A sum of squares for two coupled anharmonic coordinates

(a) A particle in two dimensions has H = −∇² + V with V = 2y⁴ + xy² + 2x² (ħ²/2m = 1). E₀ is its lowest energy. Enclose E₀ between a sum of squares and a Gaussian.
(b) As in (a), with V = 2y⁴ + 2xy² + 2x².

Bounds are rounded outwards (lower ones down, upper ones up). Gaps and percentages come from the rounded numbers as printed.

(a) For any real vector field W, H = ΣAᵢ†Aᵢ + U with Aᵢ = ∂ᵢ + Wᵢ and U = V + div W − |W|². So E₀ ≥ min U.

W = (5x/4, 5y/4) has div W = 5/2 and |W|² = 25x²/16 + 25y²/16, so
  U = 2y⁴ + xy² + 7x²/16 − 25y²/16 + 5/2
    = 2(y² + x/4 − 25/64)² + (5/16)(x + 5/8)² + 4245/2048
and E₀ ≥ 4245/2048 > 2.07.

W = (4x/3 + 1/8, 7y/6) has div W = 5/2 and |W|² = 16x²/9 + 49y²/36 + x/3 + 1/64, so
  U = 2y⁴ + xy² + 2x²/9 − 49y²/36 − x/3 + 159/64
    = 2(y² + x/4 − 49/144)² + (7/72)(x + 1/28)² + 81745/36288
and E₀ ≥ 81745/36288 > 2.25.

Upper bound. Let ψ² be Gaussian with variances (α, β) and mean (x₀, 0), so that its kinetic energy is 1/(4α) + 1/(4β). Here ⟨V⟩ = 6β² + x₀β + 2x₀² + 2α. With α = 2/5, β = 3/10 and x₀ = −2/25, E₀ ≤ (5/8 + 5/6) + (27/50 − 3/125 + 508/625) = 41807/15000 < 2.79.

So 2.25 ≤ E₀ ≤ 2.79, a gap of 20% of the zero-point energy. Numerically (uncertified) E₀ ≈ 2.735. On the same scale the lower bounds 2.07 and 2.25 miss it by 24% and 18%, and the upper by 2.0%.

(b) W = (x, y) has div W = 2 and |W|² = x² + y², so
  U = 2y⁴ + 2xy² + x² − y² + 2
    = 2(y² + x/2 − 1/4)² + (1/2)(x + 1/2)² + 7/4
and E₀ ≥ 7/4 = 1.75.

W = (6x/5 + 3/10, 6y/5) has div W = 12/5 and |W|² = 36x²/25 + 36y²/25 + 18x/25 + 9/100, so
  U = 2y⁴ + 2xy² + 14x²/25 − 36y²/25 − 18x/25 + 231/100
    = 2(y² + x/2 − 9/25)² + 3x²/50 + 5127/2500
and E₀ ≥ 5127/2500 > 2.05.

W = (7y²/10 + 7x/5, 11y/10) has div W = 5/2 and |W|² = 49y⁴/100 + 49xy²/25 + 49x²/25 + 121y²/100, so
  U = 151y⁴/100 + xy²/25 + x²/25 − 121y²/100 + 5/2
    = (151/100)(y² + 2x/151 − 125/302)² + (6/151)(x + 5/24)² + y²/25 + 215/96
and E₀ ≥ 215/96 > 2.23.

Upper bound. Here ⟨V⟩ = 6β² + 2x₀β + 2x₀² + 2α. With α = 1/3, β = 1/3 and x₀ = −1/6, E₀ ≤ (3/4 + 3/4) + (2/3 − 1/9 + 13/18) = 25/9 < 2.78.

So 2.23 ≤ E₀ ≤ 2.78, a gap of 20% of the zero-point energy. Numerically (uncertified) E₀ ≈ 2.687. On the same scale the lower bounds 1.75, 2.05 and 2.23 miss it by 35%, 24% and 17%, and the upper by 3.5%.